OHe⁹⁺ at a bond length of 0.25: bounding the mean inverse distance from the nucleus of charge 8 from both sides by a moment bootstrap

An electron moves around two fixed nuclei on the z axis: A, of charge 8, at z = −0.125, and B, of charge 2, at z = 0.125. Its distances are a from A and b from B. E is the ground-state energy. In atomic units, without the constant Coulomb energy between A and B,
  H = −∇²/2 + V, with V = −8/a − 2/b.
Take it as known from a trial state that E ≤ −39.8701. The trial state's other means are not bounds, however. The task is to bound the mean inverse distance from the nucleus of charge 8 in the exact state, without a basis set.

Use the prolate spheroidal coordinates λ = 4(a + b) and μ = 4(a − b), and let p = λ² − μ², so that λ ≥ 1, −1 ≤ μ ≤ 1 and V = 48μ/p − 80λ/p. The lowest state is unique and has no nodes, so it is a function of λ and μ. With Δ = ∇²,
  |∇λ|² = 64(λ² − 1)/p, |∇μ|² = 64(1 − μ²)/p, ∇λ·∇μ = 0, Δλ = 128λ/p, Δμ = −128μ/p.
The quantity to bound is the mean of O = 8λ/p − 8μ/p. In the trial state, which comes from a large variational calculation, this mean is about 8.11 (computed).

Let ψ be the lowest state, ⟨X⟩ the mean of X with weight |ψ|², and g = ∇ ln ψ. For any function f, ⟨f(H − E)⟩ = 0, which after integrating by parts reads
  ⟨f|g|²/2 + f(V − E) − Δf/4⟩ = 0.
For any vector field Y, integrating by parts gives
  ⟨Y·g + div Y/2⟩ = 0,
where div(h∇v) = ∇h·∇v + hΔv. Here Y and ∇f must stay bounded near the charges, have no jumps, and grow at most like a power, so that no boundary term is left. The bootstrap keeps a few of these identities, forgets that they come from a wave function, and allows any probability distribution of the configuration and of g that satisfies them. The bound is the most extreme mean of any allowed distribution. An identity that this distribution already satisfies can't improve it alone. One that it violates may not either, if other distributions tie with it. To prove a bound, add the identities with multipliers, so that f and Y become sums. Completing the square in g gives
  ⟨f(V − E) − Δf/4 + div Y/2 − |Y|²/(2f)⟩ ≤ 0, provided that f ≥ 0.
As f ≥ 0, this stays true with E raised to −39.8701. Call the function in these brackets U. Then if O + U ≥ C everywhere, ⟨O⟩ ≥ C, and if O − U ≤ C everywhere, ⟨O⟩ ≤ C. “Proved” means that this was verified rigorously for all configurations by Bernstein subdivision. Proved bounds are rounded outwards. Limits are for ε → 0⁺, and a vanishing probability can still add to a mean that is large there. The distributions are rounded, so they meet even the kept identities only to within about 3% of their terms.

Each round scans a list of 27 simple identities (26 for the upper bound) for single additions, taking each f with its matching Y. It also looks for groups, by adding all the identities up to some degree and, if they gain, dropping the least useful in turn. It sets aside additions that gain too little, are numerically doubtful, or would bring more than 6 new identities or 14 in all. Of the rest it keeps the one with the largest estimate of ln(old gap/new gap)/(n + 1), even if another has a better bound. Here n is the number of identities added, and the gap is to the trial state's mean of O. Any other additions shown are picked afterwards, and only if their bounds are worse and don't nearly tie. The tests on the distributions also come afterwards, and play no part in the choice.

First the lower bound. Start with (1) and (2):
  (1) f = 1: ⟨|g|²⟩/2 + 48⟨μ/p⟩ − 80⟨λ/p⟩ − E = 0.
  (2) Y = ∇λ: ⟨∇λ·g⟩ + 64⟨λ/p⟩ = 0.
With f = 0.166 and Y = 0.083∇λ, ⟨O⟩ ≥ 5.2 is proved.
The allowed distribution with the smallest ⟨O⟩ is about this one (computed), which no wave function has:
  probability 0.66 at λ = 3, μ = −1 (on the axis, 0.25 from A), with g = −0.5∇λ
  probability 0.34 at λ = 3, μ = 1 (on the axis, 0.25 from B), with g = −0.5∇λ
  probability 0.25ε at λ = 1, μ = ε − 1 (at A), with g = −0.5∇λ

Round 1. Some of the candidate identities, tested on this distribution with E = −39.8701:
  (3) Y = μ∇μ: ⟨μ∇μ·g⟩ + 32⟨1/p⟩ − 96⟨μ²/p⟩ = 0.
    Here the left side is 0 + 8.0 − 24.0 ≈ −16.0.
  (4) f = λ: ⟨λ|g|²⟩/2 − 32⟨λ/p⟩ − 80⟨λ²/p⟩ + 48⟨λμ/p⟩ − E⟨λ⟩ = 0.
    Here the left side is 24 − 16 − 100 − 12 + 120 ≈ 16.
  (5) Y = λ∇λ: ⟨λ∇λ·g⟩ + 96⟨λ²/p⟩ − 32⟨1/p⟩ = 0.
    Here the left side is −96 + 120 − 8 ≈ 16.
  (6) Y = λ∇μ: ⟨λ∇μ·g⟩ − 64⟨λμ/p⟩ = 0.
    Here the left side is 0 + 15.7 ≈ 15.7.
  (7) Y = μ²∇μ: ⟨μ²∇μ·g⟩ + 64⟨μ/p⟩ − 128⟨μ³/p⟩ = 0.
    Here the left side is 0 − 10.6 + 21.1 ≈ 10.5.
  (8) Y = μ∇λ: ⟨μ∇λ·g⟩ + 64⟨λμ/p⟩ = 0.
    Here the left side is 10.2 − 15.7 ≈ −5.5.
  (9) Y = ∇μ: ⟨∇μ·g⟩ − 64⟨μ/p⟩ = 0.
    Here the left side is 0 + 10.6 ≈ 10.6.
Adding identities to those kept so far would give (computed):
  (3), (4), (5) and (6): ⟨O⟩ ≥ 7.11
  (3): ⟨O⟩ ≥ 5.66
  (7): ⟨O⟩ ≥ 5.45
  (8): no gain (meaning under about 1% of what is left to gain)
  (9): ⟨O⟩ ≥ 5.50
Keep (3), (4), (5) and (6). Leaving one of them out would give, for example (computed):
  (3), (4) and (6) alone: ⟨O⟩ ≥ 6.16
  (3), (4) and (5) alone: ⟨O⟩ ≥ 5.92
With f = 0.19 + 0.15λ and Y = (0.18 + 0.16λ)∇λ + (0.12λ − 0.07μ)∇μ, ⟨O⟩ ≥ 7.09 is proved.
The allowed distribution with the smallest ⟨O⟩ is about this one (computed), which no wave function has:
  probability 0.41 at λ = 1.93, μ = −0.82 (0.14 from A), with g = −1.02∇λ − 0.603∇μ
  probability 0.34 at λ = 2.4, μ = 1 (on the axis, 0.18 from B), with g = −1.03∇λ − 0.396∇μ
  probability 0.25 at λ = 1, μ = −0.4 (between A and B, 0.075 from A), with g = −∇λ − 0.435∇μ

Round 2. Some of the candidate identities, tested on this distribution with E = −39.8701:
  (10) Y = μ³∇λ: ⟨μ³∇λ·g⟩ + 64⟨λμ³/p⟩ = 0.
    Here the left side is −9.24 + 0.60 ≈ −8.64.
  (11) f = μ²: ⟨μ²|g|²⟩/2 − 32⟨1/p⟩ + 96⟨μ²/p⟩ − 80⟨λμ²/p⟩ + 48⟨μ³/p⟩ − E⟨μ²⟩ = 0.
    Here the left side is 20.3 − 16.1 + 20.1 − 31.5 − 1.0 + 26.1 ≈ 17.9.
  (12) Y = μ²∇λ: ⟨μ²∇λ·g⟩ + 64⟨λμ²/p⟩ = 0.
    Here the left side is −38.5 + 25.2 ≈ −13.3.
  (13) f = μ³: ⟨μ³|g|²⟩/2 − 96⟨μ/p⟩ + 192⟨μ³/p⟩ − 80⟨λμ³/p⟩ + 48⟨μ⁴/p⟩ − E⟨μ³⟩ = 0.
    Here the left side is 4.4 + 15.1 − 4.2 − 0.8 + 6.7 + 3.9 ≈ 25.1.
  (14) f = μ: ⟨μ|g|²⟩/2 + 32⟨μ/p⟩ − 80⟨λμ/p⟩ + 48⟨μ²/p⟩ − E⟨μ⟩ = 0.
    Here the left side is 0.5 − 5.0 + 12.8 + 10.0 − 3.8 ≈ 14.5.
  (8) as above.
    Here the left side is −2.8 − 10.3 ≈ −13.1.
  (9) as above.
    Here the left side is −8.7 + 10.1 ≈ 1.4.
  (15) Y = λμ∇μ: ⟨λμ∇μ·g⟩ + 32⟨λ/p⟩ − 96⟨λμ²/p⟩ = 0.
    Here the left side is 5.5 + 23.3 − 37.8 ≈ −9.0.
Adding identities to those kept so far would give (computed):
  (11) and (12): ⟨O⟩ ≥ 7.49
  (8) and (14): ⟨O⟩ ≥ 7.29
  (9): ⟨O⟩ ≥ 7.23
  (10) and (13): ⟨O⟩ ≥ 7.53
  (15): ⟨O⟩ ≥ 7.41
Keep (10) and (13). Leaving one of them out would give, for example (computed):
  (10) alone: ⟨O⟩ ≥ 7.17
  (13) alone: ⟨O⟩ ≥ 7.42
With f = 0.2325 + 0.21λ + 0.034μ³ and Y = (0.24 + 0.23λ + 0.03μ³)∇λ + (0.2λ − 0.1μ)∇μ, ⟨O⟩ ≥ 7.5 is proved.
The allowed distribution with the smallest ⟨O⟩ is about this one (computed), which no wave function has:
  probability 0.405 at λ = 2.27, μ = 0.55 (0.22 from B), with g = −1.07∇λ − 0.558∇μ
  probability 0.37 at λ = 1.9, μ = −0.88 (0.13 from A), with g = −1.08∇λ − 0.769∇μ
  probability 0.13 at λ = 1, μ = −0.62 (between A and B, 0.048 from A), with g = −1.07∇λ − 0.603∇μ
  probability 0.095 at λ = 1, μ = 0 (between A and B, in the midplane), with g = −1.06∇λ − 0.452∇μ

Round 3. Some of the candidate identities, tested on this distribution with E = −39.8701:
  (8) as above.
    Here the left side is 7.7 − 15.7 ≈ −8.0.
  (16) Y = λμ∇λ: ⟨λμ∇λ·g⟩ + 96⟨λ²μ/p⟩ − 32⟨μ/p⟩ = 0.
    Here the left side is 9.7 − 29.6 + 6.4 ≈ −13.5.
  (14) as above.
    Here the left side is −5.3 − 6.4 + 19.6 + 10.0 − 7.3 ≈ 10.6.
  (9) as above.
    Here the left side is −11.3 + 12.8 ≈ 1.5.
Adding identities to those kept so far would give (computed):
  (16): ⟨O⟩ ≥ 7.58
  (9): ⟨O⟩ ≥ 7.67
  (8) and (14): ⟨O⟩ ≥ 7.83
Keep (8) and (14). Leaving one of them out would give, for example (computed):
  (8) alone: ⟨O⟩ ≥ 7.64
  (14) alone: ⟨O⟩ ≥ 7.67
With f = 0.0839 + 0.209λ + 0.2μ + 0.047μ³ and Y = (0.075 + 0.226λ + 0.2μ + 0.06μ³)∇λ + (0.19λ + 0.095μ)∇μ, ⟨O⟩ ≥ 7.81 is proved.
The allowed distribution with the smallest ⟨O⟩ is about this one (computed), which no wave function has:
  probability 0.583 at λ = 2.24, μ = −0.78 (0.18 from A), with g = −1.06∇λ − 0.94∇μ
  probability 0.22 at λ = 1.44, μ = 0.35 (0.14 from B), with g = −1.04∇λ − 0.672∇μ
  probability 0.13 at λ = 1, μ = −0.7 (between A and B, 0.038 from A), with g = −1.03∇λ − 0.903∇μ
  probability 0.067 at λ = 2.4, μ = 1 (on the axis, 0.18 from B), with g = −1.05∇λ − 0.662∇μ

Round 4. Some of the candidate identities, tested on this distribution with E = −39.8701:
  (11) as above.
    Here the left side is 17.2 − 16.4 + 22.4 − 28.7 − 6.3 + 20.4 ≈ 8.6.
  (12) as above.
    Here the left side is −27.4 + 23.0 ≈ −4.4.
  (17) Y = λ²∇μ: ⟨λ²∇μ·g⟩ − 64⟨λ²μ/p⟩ = 0.
    Here the left side is −32.0 + 34.1 ≈ 2.1.
  (9) as above.
    Here the left side is −14.9 + 14.6 ≈ −0.3.
Adding identities to those kept so far would give (computed):
  (11) and (12): ⟨O⟩ ≥ 7.997
  (17): ⟨O⟩ ≥ 7.858
  (9): no gain
Keep (11) and (12). Leaving one of them out would give, for example (computed):
  (12) alone: ⟨O⟩ ≥ 7.893
  (11) alone: ⟨O⟩ ≥ 7.988
With f = 0.02759 + 0.2257λ + 0.253μ + 0.036μ² + 0.028μ³ and Y = (0.0294 + 0.245λ + 0.26μ + 0.013μ² + 0.03μ³)∇λ + (0.19λ + 0.173μ)∇μ, ⟨O⟩ ≥ 7.991 is proved.

Now the upper bound. Start with (1) and (2).
With f = 0.17 and Y = 0.6∇λ, ⟨O⟩ ≤ 61 is proved.

Round 1. Adding identities to those kept so far would give (computed):
  (3) and (9): ⟨O⟩ ≤ 10
  (9): ⟨O⟩ ≤ 15
  (3): ⟨O⟩ ≤ 15
Keep (3) and (9). With f = 0.62 and Y = 0.79∇λ + (0.6 − 0.13μ)∇μ, ⟨O⟩ ≤ 9.95 is proved.
The allowed distribution with the largest ⟨O⟩ is about this one (computed), which no wave function has:
  probability 0.909 at λ = 1.46, μ = −0.71 (0.094 from A), with g = −1.27∇λ − 1.12∇μ
  probability 0.091 at λ = 1.46, μ = 1 (on the axis, 0.058 from B), with g = −1.27∇λ − 0.758∇μ

Round 2. Some of the candidate identities, tested on this distribution with E = −39.8701:
  (14) as above.
    Here the left side is −26.4 − 10.1 + 36.9 + 17.4 − 22.1 ≈ −4.3.
  (6) as above.
    Here the left side is −29.0 + 29.5 ≈ 0.5.
  (8) as above.
    Here the left side is 29.1 − 29.5 ≈ −0.4.
  (18) f = λμ: ⟨λμ|g|²⟩/2 + 48⟨λμ²/p⟩ − 80⟨λ²μ/p⟩ − E⟨λμ⟩ = 0.
    Here the left side is −38.5 + 25.4 + 53.9 − 32.3 ≈ 8.5.
  (16) as above.
    Here the left side is 42.5 − 64.7 + 10.1 ≈ −12.1.
Adding identities to those kept so far would give (computed):
  (6): no gain
  (8) and (14): ⟨O⟩ ≤ 8.88
  (16) and (18): no gain
Keep (8) and (14). Leaving one of them out would give, for example (computed):
  (14) alone: no gain
  (8) alone: no gain
With f = 0.514 − 0.32μ and Y = (0.66 − 0.35μ)∇λ + (0.4 − 0.37μ)∇μ, ⟨O⟩ ≤ 8.91 is proved.
The allowed distribution with the largest ⟨O⟩ is about this one (computed), which no wave function has:
  probability 0.8 at λ = 1.49, μ = −0.7 (0.099 from A), with g = −1.23∇λ − 0.893∇μ
  probability 0.2 at λ = 1.43, μ = 0.63 (0.10 from B), with g = −1.41∇λ − 0.534∇μ

Round 3. Some of the candidate identities, tested on this distribution with E = −39.8701:
  (4) as above.
    Here the left side is 62 − 28 − 102 − 18 + 59 ≈ −27.
  (5) as above.
    Here the left side is −83 + 122 − 19 ≈ 20.
  (6) as above.
    Here the left side is −23.7 + 23.9 ≈ 0.2.
  (7) as above.
    Here the left side is −7.6 − 15.8 + 16.4 ≈ −7.0.
  (19) f = λ²: ⟨λ²|g|²⟩/2 + 32⟨1/p⟩ − 96⟨λ²/p⟩ − 80⟨λ³/p⟩ + 48⟨λ²μ/p⟩ − E⟨λ²⟩ = 0.
    Here the left side is 92 + 19 − 122 − 151 − 27 + 87 ≈ −102.
  (12) as above.
    Here the left side is −26.3 + 26.0 ≈ −0.3.
  (15) as above.
    Here the left side is 11.8 + 27.6 − 39.0 ≈ 0.4.
Adding identities to those kept so far would give (computed):
  (4), (5), (6), (7) and (19): ⟨O⟩ ≤ 8.31
  (12): no gain
  (4) and (5): no gain
  (15): no gain
Keep (4), (5), (6), (7) and (19). Leaving one of them out would give, for example (computed):
  (4), (5), (6) and (19) alone: ⟨O⟩ ≤ 8.45
  (4), (5), (6) and (7) alone: ⟨O⟩ ≤ 8.83
With f = 1.2427 − 0.155λ − 0.333μ + 0.009λ² and Y = (1.3115 − 0.106λ − 0.35μ)∇λ + (1.009 − 0.13λ − 0.474μ − 0.03μ²)∇μ, ⟨O⟩ ≤ 8.32 is proved.
The allowed distribution with the largest ⟨O⟩ is about this one (computed), which no wave function has:
  probability 0.439 at λ = 2.56, μ = −0.36 (0.28 from A), with g = −1.14∇λ − 0.823∇μ
  probability 0.39 at λ = 1.25, μ = −0.39 (0.11 from A), with g = −1.1∇λ − 0.861∇μ
  probability 0.15 at λ = 1.4, μ = −1 (on the axis, 0.050 from A), with g = −1.1∇λ − 0.923∇μ
  probability 0.015 at λ = 3.1, μ = 0.7 (0.30 from B), with g = −1.2∇λ − 0.422∇μ
  probability 0.006 at λ = 1, μ = 0.92 (between A and B, 0.010 from B), with g = −1.12∇λ − 0.528∇μ

Round 4. Some of the candidate identities, tested on this distribution with E = −39.8701:
  (20) Y = λ²∇λ: ⟨λ²∇λ·g⟩ + 128⟨λ³/p⟩ − 64⟨λ/p⟩ = 0.
    Here the left side is −230 + 282 − 50 ≈ 2.
  (13) as above.
    Here the left side is −7.0 + 24.2 − 27.8 + 17.2 + 9.2 − 7.3 ≈ 8.5.
  (10) as above.
    Here the left side is 12.1 − 13.8 ≈ −1.7.
  (12) as above.
    Here the left side is −16.3 + 21.1 ≈ 4.8.
  (17) as above.
    Here the left side is −41.1 + 37.7 ≈ −3.4.
Adding identities to those kept so far would give (computed):
  (20): ⟨O⟩ ≤ 8.278
  (10) and (13): ⟨O⟩ ≤ 8.245
  (12): ⟨O⟩ ≤ 8.298
  (17): ⟨O⟩ ≤ 8.303
Keep (10) and (13). Leaving one of them out would give, for example (computed):
  (10) alone: no gain
  (13) alone: ⟨O⟩ ≤ 8.281
With f = 1.6664 − 0.196λ − 0.2684μ + 0.01λ² + 0.018μ³ and Y = (1.7325 − 0.14λ − 0.28μ + 0.017μ³)∇λ + (1.39 − 0.16λ − 0.485μ − 0.05μ²)∇μ, ⟨O⟩ ≤ 8.249 is proved.

Together, 7.991 ≤ ⟨O⟩ ≤ 8.249.